Ising model on the layered tetragonal lattice, with J₁, J₂, J₃, J₅ and h

The infinite layered tetragonal lattice consists of the integer points (x, y, z), with metric R² = 2x² + 2y² + 3z². Each site has a spin σ = ±1, and H = Σ J σᵢσⱼ − Σ h σᵢ, counting each pair once, with couplings labelled by symmetry class.

class | R² | example | pairs per site
1 | 2 | (0,0,0) to (1,0,0) | 2
2 | 3 | (0,0,0) to (0,0,1) | 1
3 | 4 | (0,0,0) to (1,1,0) | 2
5 | 7 | (0,0,0) to (1,1,1) | 4

Bound the ground-state energy per site, E₀, for (J₁, J₂, J₃, J₅, h) = (3, 2, 1, −1, 2), (4, 1, 2, 1, 22), (3, −3, 1, 1, 14), (3, 1, 1, −1, 8), (4, 1, 1, 1, 1) and (−3, −2, 1, −1, 1).

With spatial averages M = ⟨σ⟩ and C = ⟨σᵢσⱼ⟩, the energy per site is E = 2J₁C₁ + J₂C₂ + 2J₃C₃ + 4J₅C₅ − hM. An inequality that holds in every state of a small cluster can be averaged over all the cluster's symmetry images. That makes it a linear constraint on these moments in any configuration, periodic or not. Below, a, b, c, … are the values on a cluster's sites, in order, and brackets give the classes of their pairs. Each step adds a constraint that the last optimum violates, and minimizes E again. The steps were picked from a wider search, with the final certificate known.

For (3, 2, 1, −1, 2), E = −2M + 6C₁ + 2C₂ + 2C₃ − 4C₅. Term by term, E ≥ −16 at the moments (M, C₁, C₂, C₃, C₅) = (1, −1, −1, −1, 1).
On the pair a (0,0,0), b (1,1,0) [in class 3], L₁ = ⟨(1−a)(1−b)⟩ = 1 − 2M + C₃ ≥ 0. It was −2 at the last optimum; now linear programming gives E ≥ −14 at (0, −1, −1, −1, 1).
On the right triangle a (0,0,0), b (1,0,0), c (0,1,0) [ab, ac in class 1; bc in 3], ⟨(a+b+c)²⟩ = 3 + 4C₁ + 2C₃ ≥ 1, as the sum is odd, so L₂ = 1 + 2C₁ + C₃ ≥ 0. It was −2; now E ≥ −12 at (1, −1, −1, 1, 1).
On (0,0,0), (0,0,1) [in class 2], L₃ = ⟨(1−a)(1−b)⟩ = 1 − 2M + C₂ ≥ 0. It was −2; now E ≥ −10 at (0, −1, −1, 1, 1).
On (0,0,0), (1,1,0), (0,0,1) [ac in 2; ab in 3; bc in 5], (a−b+c)² ≥ 1 gives L₄ = 1 + C₂ − C₃ − C₅ ≥ 0. It was −2; now E ≥ −8 at (1, −1, 1, 1, 1).
The certificate is E + 8 = 3L₂ + L₃ + L₄ + 3(1 − C₅), in which no term is negative. From above, a search of periodic cells suggests σ = −1 only where y + z ≡ 0 mod 2 (2-site cell). Per cell 2 of 4, 2 of 2, 4 of 4 and 0 of 8 pairs are antiparallel, and the moments are (0, 0, −1, −1, 1), so E₀ = −8.
Relative to the ordering energy (a uniformly random configuration’s energy minus this one’s), 8, the gap went 100%, 75%, 50%, 25%, 0, and dropping one constraint reopens it to 75% (L₂) or 25% (L₄). Dropping just L₃ costs nothing. The simpler choice of σ = +1 everywhere has moments (1, 1, 1, 1, 1), so the certificate's nonzero term is L₂ = 4, and it lies 3·4 = 12 above the lower bound.

For (4, 1, 2, 1, 22), E = −22M + 8C₁ + C₂ + 4C₃ + 4C₅. With L₁ to L₄, E ≥ −29 at (1, −1, 1, 1, −1).
On (0,0,0), (1,0,0) [in class 1], L₅ = ⟨(1−a)(1−b)⟩ = 1 − 2M + C₁ ≥ 0. It was −2; now E ≥ −47/3 at (1/3, −1/3, −1/3, −1/3, −1).
On (0,0,0), (1,1,1) [in class 5], L₆ = ⟨(1−a)(1−b)⟩ = 1 − 2M + C₅ ≥ 0. It was −2/3; now E ≥ −13 at (1/3, −1/3, −1/3, −1/3, −1/3).
On the square a (0,0,0), b (1,0,0), c (0,1,0), d (1,1,0) [ab, ac, bd, cd in 1; ad, bc in 3], ⟨(a+b+c+d−1)²⟩ = 5 − 8M + 8C₁ + 4C₃ ≥ 1, so L₇ = 1 − 2M + 2C₁ + C₃ ≥ 0. It was −2/3; now E ≥ −11 at (1/2, 0, 0, 0, 0).
The certificate is E + 11 = L₁ + L₃ + 2L₅ + 4L₆ + 3L₇. Take σ = −1 only at (0,0,0), with periods (1,0,1), (1,0,−1), (0,2,0) (4-site cell). Per cell 4 of 8, 2 of 4, 4 of 8 and 8 of 16 pairs are antiparallel, which matches the optimum, so E₀ = −11.
Relative to the ordering energy, 11, the gap went 164%, 42%, 18%, 0, and dropping one constraint reopens it to 18% (L₁), 9.1% (L₃), 18% (L₅), 36% (L₆) or 18% (L₇). For general couplings the multipliers are (4J₃ + h − 4J₁ − 2J₂ − 8J₅)/4 on L₁, J₂ on L₃, (h − 2J₂ − 4J₃ − 8J₅)/2 on L₅, 4J₅ on L₆ and (4J₁ + 2J₂ + 4J₃ + 8J₅ − h)/4 on L₇. Varying h alone, the proof holds for 18 ≤ h ≤ 34. Below 18 the structure is beaten by σ = −1 only where x + y + z ≡ 0 mod 2 (2-site cell), with moments (0, −1, −1, 1, −1). Above 34 it is beaten by σ = +1 everywhere, with moments (1, 1, 1, 1, 1).

For (3, −3, 1, 1, 14), E = −14M + 6C₁ − 3C₂ + 2C₃ + 4C₅. With L₁ to L₇, E ≥ −11 at (0, −1, 1, 1, −1).
On the sites of L₄, (b+c−a)² ≥ 1 gives L₈ = 1 − C₂ − C₃ + C₅ ≥ 0. It was −2; now E ≥ −10 at (1/2, 0, 1, 0, 0).
The certificate is E + 10 = L₅ + (7/2)L₆ + (5/2)L₇ + (1/2)L₈ + (5/2)(1 − C₂). Take σ = −1 only at (0,0,0), with periods (0,0,1), (2,0,0), (0,2,0) (4-site cell). Per cell 4 of 8, 0 of 4, 4 of 8 and 8 of 16 pairs are antiparallel, which matches the optimum, so E₀ = −10.
Relative to the ordering energy, 10, the gap went 10%, 0, and dropping one constraint reopens it to 10% (L₅), 10% (L₆), 17% (L₇) or 10% (L₈). As C₃ = −L₅ + (1/2)L₆ + (1/2)L₇ − (1/2)L₈ + (1/2)(1 − C₂), any configuration within ε of E₀ has −ε ≤ C₃ ≤ (1/5)ε.

For (3, 1, 1, −1, 8), E = −8M + 6C₁ + C₂ + 2C₃ − 4C₅. With L₁ to L₈, E ≥ −8 at (1/2, 0, 0, 0, 1).
The certificate is E + 8 = (1/2)L₃ + (1/2)L₄ + L₅ + (5/2)L₇ + (7/2)(1 − C₅). Take σ = −1 only at (0,0,0), with periods (1,1,1), (1,−1,1), (−1,1,1) (4-site cell). Per cell 4 of 8, 2 of 4, 4 of 8 and 0 of 16 pairs are antiparallel, which matches the optimum, so E₀ = −8.
Relative to the ordering energy, 8, dropping one constraint reopens the gap to 13% (L₄), 13% (L₅) or 21% (L₇). Dropping just L₃ costs nothing. For general couplings the multipliers are (2J₂ + 4J₃ + h − 4J₁)/4 on L₃, (4J₁ + 2J₂ − 4J₃ − h)/4 on L₄, (h − 2J₂ − 4J₃)/2 on L₅, (4J₁ + 2J₂ + 4J₃ − h)/4 on L₇ and (4J₃ + h − 4J₁ − 2J₂ − 16J₅)/4 on (1 − C₅). Varying h alone, the proof holds for 6 ≤ h ≤ 10. Below 6 the structure is beaten by σ = −1 only where y + z ≡ 0 mod 2 (2-site cell), with moments (0, 0, −1, −1, 1).

For (4, 1, 1, 1, 1), E = −M + 8C₁ + C₂ + 2C₃ + 4C₅. With L₁ to L₈, E ≥ −11 at (0, −1, −1, 1, −1).
The certificate is E + 11 = (3/2)L₂ + (1/2)L₇ + 4(1 + C₁) + (1 + C₂) + 4(1 + C₅). Take σ = −1 only where x + y + z ≡ 0 mod 2 (2-site cell). Per cell 4 of 4, 2 of 2, 0 of 4 and 8 of 8 pairs are antiparallel, which matches the optimum, so E₀ = −11.
Relative to the ordering energy, 11, dropping one constraint reopens the gap to 27% (L₂). Dropping just L₇ costs nothing. As M = (1/2)L₂ − (1/2)L₇, any configuration within ε of E₀ has −ε ≤ M ≤ (1/3)ε.

For (−3, −2, 1, −1, 1), E = −M − 6C₁ − 2C₂ + 2C₃ − 4C₅. With L₁ to L₈, E ≥ −14 at (0, 1, 1, −1, 1).
On the sites of L₄, (a+b−c)² ≥ 1 gives L₉ = 1 − C₂ + C₃ − C₅ ≥ 0. It was −2; now E ≥ −11 at (1, 1, 1, 1, 1).
The certificate is E + 11 = (1/2)L₁ + (3/2)L₉ + 6(1 − C₁) + (1/2)(1 − C₂) + (5/2)(1 − C₅). Take σ = +1 everywhere. Per cell 0 of 2, 0 of 1, 0 of 2 and 0 of 4 pairs are antiparallel, which matches the optimum, so E₀ = −11.
Relative to the ordering energy, 11, the gap went 27%, 0, and dropping one constraint reopens it to 27% (L₉). Dropping just L₁ costs nothing. For general couplings the multipliers are h/2 on L₁, (4J₃ − h)/2 on L₉, −2J₁ on (1 − C₁), (h − 2J₂ − 4J₃)/2 on (1 − C₂) and (h − 4J₃ − 8J₅)/2 on (1 − C₅). Varying J₃ alone, the proof holds for 1/4 ≤ J₃ ≤ 5/4.

The searches whose results were kept took 0.6 s.